3 + 4 unequal charges on the sphere S² with the inverse-cube repulsion 1/r³

7 classical particles lie on the unit sphere in ℝ³: 3 of kind A with charge q = 1 and 4 of kind B with charge q = 3. A pair at chord distance r has the energy qq′ times 1/r³. Enclose the lowest total energy E₀.

Bounds are rounded outwards (lower ones down, upper ones up). Unless stated otherwise, gaps come from the printed bounds.

With t = x·y = 1 − r²/2, two unit charges have f(t) = 1/(2 − 2t)^(3/2). The zonal polynomials of S² are P₁ = t, P₂ = (3t² − 1)/2, P₃ = (5t³ − 3t)/2, P₄ = (35t⁴ − 30t² + 3)/8, … By the addition theorem, Σ_ij z_i z_j P_k(t_ij) ≥ 0 for any weights z.

First take z = q. Then any h = Σ c_k P_k ≤ f with c₁, c₂, … ≥ 0 gives E₀ ≥ [225c₀ − 39h(1)]/2, as Σq = 15 and Σq² = 39. That is the Delsarte–Yudin problem for M = 75/13 ≈ 5.769 equal particles. If their low multipoles vanished, a particle's partners would have Σ t^j = M⟨t^j⟩ − 1, with the uniform average ⟨t^j⟩, that is −1, 0.9231, −1, … The best h of degree m touches f at the nodes t of their Gauss or Radau rule, with weights w, and proves 19.5 Σ w f. The table uses the unrounded t and w.
m | t (w) | f(t) | lower bound
1 | −0.210 (4.77) | 0.2657 | 24.71
2 | −1 (0.92), −0.020 (3.85) | 0.1250, 0.3430 | 27.98

A single h touches f at the same t for all pairs, whatever their charges. Instead give pairs of the kinds a and b their own h_ab = c_ab + Σ G_k[a, b] P_k ≤ f. If the matrices G_k are positive semidefinite, each multipole term T_k = ½ Σ_ij q_i q_j G_k[a_i, a_j] P_k(t_ij) is nonnegative, and E is a constant plus Σ_pairs qq′(f − h_ab) + Σ T_k. A certificate of degree 3, checked in interval arithmetic, is
h_AA = 0.69804 + 1.2112 P₁ + 0.9681 P₂ + 0.422 P₃
h_AB = 0.57635 + 0.7945 P₁ + 0.4669 P₂ + 0.1276 P₃
h_BB = 0.46179 + 0.5234 P₁ + 0.2252 P₂ + 0.0386 P₃
The G_k pass an exact positivity test, with determinants 0.0027, 2.1×10⁻⁵, 7.4×10⁻⁶. The constant is qq′c_ab for each pair, less ½q² Σ_k G_k[a, a] for each particle:
E₀ ≥ 3 × 0.69804 + 36 × 0.57635 + 54 × 0.46179 − 1.5 × 2.6013 − 18 × 0.7872 = 29.70783.

Semidefinite programs give the best certificates. The middle columns are the dual optimum's nearest shell with at least 0.05 partners, as t (partners), and are uncertified.
degree | A around A | A around B | B around B | lower bound | seconds
1 | 0.018 (2) | −0.12 (3) | −0.278 (3) | 25.04 | 0.07
2 | 0.327 (0.75) | 0.126 (2.67) | −0.138 (2.32) | 28.979 | 0.1
3 | 0.477 (0.37) | 0.195 (2.45) | −0.165 (2.4) | 29.709 | 0.09
4 | 0.477 (0.37) | 0.195 (2.45) | −0.165 (2.4) | 29.709 | 0.1
7 | 0.453 (0.4) | 0.189 (2.47) | −0.132 (2.22) | 29.739 | 0.2
14 | 0.455 (0.4) | 0.191 (2.46) | −0.135 (2.24) | 29.743 | 0.4

The best of 800 numerical descents (point group C2v) has its nearest pairs in these ranges (up to four in a row).
pairs | t (partners) | energy of all such pairs
A around A | 0.5 (1.33), −0.5 (0.67) | 2.207
A around B | 0.27 (0.5), 0.18 (0.5), 0.09 (1), −0.7 (0.5) | 12.858
B around B | −0.02 (0.5), −0.13 (2), −0.94 (0.5) | 14.911
So 29.743 ≤ E₀ ≤ 29.976. Relative to the upper bound, the gap is 6.7% with a single h of degree 2, and with matrices 16% at degree 1, 3.3% at 2, 0.89% at 3, 0.89% at 4, 0.79% at 7 and 0.78% at 14.

From unrounded values, the last gap comes from f − h on AB pairs (35%), f − h on AA pairs (16%), T₂ (9%), f − h on BB pairs (8%) and other terms, each no larger (32% in all). In the degree-14 certificate, the top eigenvectors of G₁, G₂, …, times the charges, weight a B 1.96, 1.44, 0.85, −0.35 times as much as an A, against the charge ratio 3.